The second electron miniband of a CdZnSe/ZnSe superlattice with five layers in 8.8 nm

At zero in-plane momentum, an electron's envelope u(z) has H = −(d/dz) p (d/dz) + V, with p = (38.1/m) meV nm² for a relative mass m. These model layers repeat without end:

layer | material | d (nm) | V (meV) | m
1 | ZnSe | 1 | 250 | 0.16
2 | Cd0.3Zn0.7Se | 2 | 0 | 0.14
3 | ZnSe | 0.8 | 250 | 0.16
4 | Cd0.3Zn0.7Se | 2.5 | 0 | 0.14
5 | Cd0.15Zn0.85Se | 2.5 | 120 | 0.15

Enclose miniband 2 for all Bloch vectors, in meV.

All bounds are rounded outwards (lower ones down, upper ones up). Widths, gaps and percentages come from the printed bounds.

A free (Neumann) cut lets u jump, so it can only lower the levels. A hard (Dirichlet) one forces u = 0, and can only raise them. Neither leaves any dependence on the Bloch vector. Cutting all five interfaces leaves boxes with levels V + p(jπ/d)², from j = 0 if free and j = 1 if hard. Here p ≈ 238.1, 272.143, 238.1, 272.143, 254.0 and pπ²/d² ≈ 2350, 671.5, 3672, 429.8, 401.1. Rounded outwards, the free levels start 0, 0, 120 and the hard ones 430, 522, 672.

Cutting through the middles of layers 1 and 3 leaves two wells.

between layers | lowest free levels ≥ | lowest hard levels ≤
1 and 3 | 70.0, 457.3 | 308.2, 1245.6
3 and 1 | 64.1, 201.2 | 124.3, 363.6

Sorted, these put miniband 2 in [70.0, 308.2] and miniband 3 above 201.2, which doesn't separate them.

Each level is certified by a count. A layer's solution with end values u and w gives ⟨H − E⟩ = a(u² + w²) − 2buw, where q = √(|E − V|/p), a = pq cot qd and b = pq/sin qd (hyperbolic if E < V). Adding these forms gives an exact Schur complement, a cyclic matrix in which neighbouring interfaces couple by −b (the last by +b if u is antiperiodic). So the levels below E number Σ ⌊qd/π⌋, over layers with E > V, plus that matrix's negative pivots (Wittrick–Williams).

By Floquet theory the bottom of miniband 2 is the second antiperiodic level. At E = 131.6, with p and q unrounded in the later columns:

layer | E − V | q | qd | a | b
1 | −118.4 | 0.7051 | 0.705 | 276.34 | 219.48
2 | 131.6 | 0.6954 | 1.391 | 34.44 | 192.35
3 | −118.4 | 0.7051 | 0.564 | 328.58 | 282.44
4 | 131.6 | 0.6954 | 1.738 | −32.03 | 191.94
5 | 11.6 | 0.2137 | 0.534 | 91.74 | 106.60

From the interface before layer 1, the diagonal is 368.08, 310.78, 363.02, 296.55, 59.71 and the corner entry 106.60. These rounded entries have pivots 368, 180, 157, −210, 0.30, of the same signs as the exact ones, so the count is 0 + 1 = 1 and the bottom is above 131.6.

The top of miniband 2 is the second periodic level. At E = 179.5:

layer | E − V | q | qd | a | b
1 | −70.5 | 0.5441 | 0.544 | 261.17 | 226.77
2 | 179.5 | 0.8121 | 1.624 | −11.83 | 221.34
3 | −70.5 | 0.5441 | 0.435 | 316.22 | 288.46
4 | 179.5 | 0.8121 | 2.030 | −109.38 | 246.61
5 | 59.5 | 0.4840 | 1.210 | 46.39 | 131.40

From the interface before layer 1, the diagonal is 307.56, 249.34, 304.39, 206.84, −62.99 and the corner entry −131.40. These rounded entries have pivots 308, 82.1, −292, 492, −0.29, of the same signs as the exact ones, so the count is 0 + 2 = 2 and the top is below 179.5.

Bisecting on the same count gives the levels for each choice of cut:

cut at | bottom ≥ | top ≤ | excess over the last row's width | time
every interface | 0 | 522 | 991% | –
every barrier | 70.0 | 308.2 | 398% | 0.6 s
middle of layer 1 only | 126.8 | 204.2 | 62% | 0.2 s on average
middle of layer 2 only | 121 | 251 | 172% | –
middle of layer 3 only | 97.0 | 191.6 | 98% | –
middle of layer 4 only | 82 | 228 | 205% | –
middle of layer 5 only | 131.3 | 183.1 | 8.3% | –
no cut | 131.62 | 179.46 | – | 0.1 s

The free cut in layer 3 loses about 35 at the bottom. Adding γu² just after it and subtracting γu² just before it changes nothing in the uncut crystal, but makes the bound 125.86 at γ = −160, 131.62 at γ = −310 and 126.51 at γ = −630 meV nm. These γ are chosen from the uncut crystal's edge state, as about half, once and twice its p(du/dz)/u ≈ −313 there.

With no cut, the bottom is also at most 131.63 and the top at least 179.45, so the width lies in [47.82, 47.84]. Miniband 1 ends in [82.60, 82.61], so the gap below lies in [49.01, 49.03]. Miniband 3 starts in [250.88, 250.89], so the gap above lies in [71.42, 71.44].